Glauber dynamics of the hard-core gas on the honeycomb lattice with a site on every edge

Every site of the honeycomb lattice with a site on every edge (each corner site has 3 neighbours; each edge site has 2 neighbours) has a particle (●) or none (○). A configuration's weight has a factor 0 per bond with both ends occupied, 1/5 per particle on corner sites and 2/3 per particle on edge sites. At rate 1 each site is redrawn given the rest. Bound the generator's least nonzero decay rate Δ, for all large periodic systems whose sides are multiples of 6 cells.

All bounds and ranges are rounded outwards (lower limits down, upper ones up). The percentage width comes from the printed bounds.

Dobrushin's bound. A one-site difference between two coupled copies heals at rate 1. It spreads to a neighbour no faster than its influence, the total variation by which it changes that neighbour's law. So Δ ≥ 1 − Σ influence. Throughout, outside neighbours are treated as independent, even if shared or adjacent, which only adds cases. A site's law, as one neighbour (the partner) changes, with one row for each value of its odds:
other neighbours | odds ●:○ without the partner | P(●) if the partner is ●, ○ | influence
corner site:
●● | 0:1 | 0, 0 | 0
○○ | 1:5 | 0, 1/6 | 1/6
edge site:
● | 0:1 | 0, 0 | 0
○ | 2:3 | 0, 2/5 | 2/5
Here weighting corner and edge sites 13:7 multiplies each term by the neighbour's weight over the site's, and 1 − max((21/13)·2/5, (26/7)·1/6) gives Δ ≥ 23/65.

Pairs. Minus the generator is a sum H of projectors hₓ = 1 − (conditional average over site x), which commute unless adjacent, so H² ≥ H + Σ{h,h′} over bonds. Also {h,h′} ≥ −c(th + h′/t) for any t > 0, with c the two sites' maximal correlation given the rest. The largest distinct values:
their odds without each other | joint weights | c²
1:5, 2:3 | [[0,3], [10,15]] | 30²/(3·25·10·18) = 1/15
So c ≤ 0.2582. Then weighting corner and edge sites 5:4 multiplies each term by the neighbour's weight over the site's, and 1 − max((12/5)·0.2582, (5/2)·0.2582) gives Δ ≥ 0.3545.

Clusters. A semidefinite program shares the products in H² among the bonds and the connected sets of k sites, so that each set's Σb{h,h′} + Σah is ≥ 0 for every boundary. Then Δ ≥ 1 − Σa, summed over the sets that contain a site.
k | shapes | boundary cases | Δ ≥ (each a constant) | Δ ≥ (each a depends on the neighbours) | unknowns in the latter | seconds
2 | 1 | 3 | 0.367 | 0.367 | 2 | 0.01
3 | 2 | 11 | 0.492 | 0.492 | 10 | 0.02
4 | 2 | 15 | 0.570 | 0.570 | 16 | 0.04
5 | 3 | 25 | 0.574 | 0.574 | 31 | 0.09
Without the positive products of non-neighbours, k = 5 gives 0.418.

Upper bound. Δ ≤ ⟨H²⟩/⟨H⟩ for any test function. Take Σεₓuₓ, with u = 1, 0 on ●, ○ and ε alternating in sign, of size 3:1 on corner and edge sites. With dₓ = hₓuₓ, the ratio is 1 + 2Σ_bonds Re(ε*ε′)⟨dd′⟩/Σ_sites |ε|²⟨d²⟩. Each average lies between its extremes over all boundary conditions of a surrounding patch:
patch | ⟨d²⟩ corner | ⟨d²⟩ edge | ⟨dd′⟩ | Δ ≤
5 sites (0.01 s) | 0.0345 to 0.095 | 0.189 to 0.231 | 0.0122 to 0.0358 | 0.818
10 sites (0.02 s) | 0.0354 to 0.0421 | 0.211 to 0.221 | 0.0127 to 0.0151 | 0.679
14 sites (0.03 s) | 0.0373 to 0.0412 | 0.217 to 0.221 | 0.0134 to 0.0151 | 0.657
20 sites (0.7 s) | 0.0373 to 0.0378 | 0.217 to 0.22 | 0.0138 to 0.0148 | 0.630
Per cell, the last is 1 + (−36·0.0138)/(18·0.0378 + 3·0.22). So 0.574 ≤ Δ ≤ 0.630, a width of 8.9% of the upper bound.